Stretching zero-point energy of SbCl₂

Consider the 2 bonds of SbCl₂, leaving out all other motion: 1 and 2 are Sb–Cl (2.365 Å, a = 1.43 Å⁻¹). With Δrᵢ a bond's extension and aᵢ its Morse parameter, let xᵢ = aᵢΔrᵢ ∈ ℝ, pᵢ = −i∂/∂xᵢ and yᵢ = 1 − exp(−xᵢ). Wilson's kinetic matrix and B3LYP/def2-TZVPP force constants, rounded and without couplings under 0.4%, give symmetric matrices g and f. In cm⁻¹, H = p·gp + y·fy, with

p·gp = 1.27(p₁² + p₂²) − 0.094p₁p₂,
y·fy = 24800(y₁² + y₂²) + 4000y₁y₂.

Bound its lowest eigenvalue E. All claims are about this model, not about experiment.

Bounds, including any figure marked "at least" or "at most", are rounded outwards (lower ones down, upper ones up); within lower bounds, ε and d·η/2 are rounded up, and the bonds' energies down. The percentages below come from the printed numbers.

Uncoupled, each bond would be a Morse oscillator with energy √(gᵢᵢfᵢᵢ) − gᵢᵢ/4, in all 2·177.1536 = 354.3072. Since |2gᵢⱼpᵢpⱼ| ≤ ε(gᵢᵢpᵢ² + gⱼⱼpⱼ²) for ε = |gᵢⱼ|/√(gᵢᵢgⱼⱼ), and likewise for f, paying for the cross terms leaves the shares (0.962, 0.962) of the gᵢᵢ and (0.919, 0.919) of the fᵢᵢ. So E ≥ 2·166.56 = 333.12, and with one quantum in bond 1 the next level is at least 664.41.

Completing a square with any vector field F(x) gives p·gp ≥ div F − F·g⁻¹F. Take F = N(y − η) for a matrix N with diagonal d, so that div F = Σdᵢ(1 − yᵢ), and put η = f⁻¹d/2. What remains is a quadratic form, and

E ≥ tr N − d·η/2 whenever f − Nᵀg⁻¹N ⪰ 0.

For N = diag(173.2, 173.2) that matrix has the pivots 1150, 44.2, and E ≥ 346.4 − 0.56. The choice N = √(gf) makes the matrix vanish. Its trace is half the sum of the harmonic frequencies 346.6, 362.1, which before their rounding is at least 354.32727. It has d = (177.16, 177.16) and η = (0.00331, 0.00331), whose unrounded values give d·η/2 ≤ 0.58558. A rounded version that passes the test exactly is N = [177.16, 3.88; 3.88, 177.16], which gives 353.7344.

From above, take the product of exp(−bᵢ(1 − mᵢ)xᵢ + bᵢyᵢ), with b = (139.7, 139.7) and means ⟨y⟩ = m = (0.00331, 0.00331). Its energy is 176.832 (kinetic) + 176.936 (variances) + 0.587 (m·fm). Ritz's method multiplies it by polynomials in y. Each distance below is to the best opposite bound, 353.742479 or 353.742481, relative to the anharmonic correction 0.58558.

method | bound | distance | time
N diagonal | ≥ 345.84 | 1350% | 10 ms
N full (4 entries) | ≥ 353.74169 | 0.14% | 1 ms
degree 0 (1 function) | ≤ 354.36 | 105% | 10 ms
degree 2 (6 functions) | ≤ 353.7452 | 0.46% | 10 ms
degree 4 (15 functions) | ≤ 353.742494 | 0.0026% | 10 ms
degree 6 (28 functions) | ≤ 353.742481 | 0.00034% | 10 ms

Temple's inequality, with the variance 9.242×10⁻⁵ at degree 6 and the next level's bound 664.41, gives E ≥ 353.742479. That beats the full N. So 353.742479 ≤ E ≤ 353.742481 for SbCl₂, and the uncoupled value is too high by at least 0.56.

Relative to the diagonal, bonds 1 and 2 are coupled by −0.037 in g and 0.081 in f, and their y's have correlation −0.059 in the Ritz state. Ignoring it costs at most 8.0 from below (N diagonal) and at most 0.62 from above (a product).

Gaps and ratios use the printed bounds unless stated. Intermediate decimals and uncertified values are each rounded from full precision. The final lower bound is from Temple's inequality. The rounded N that is printed proves less.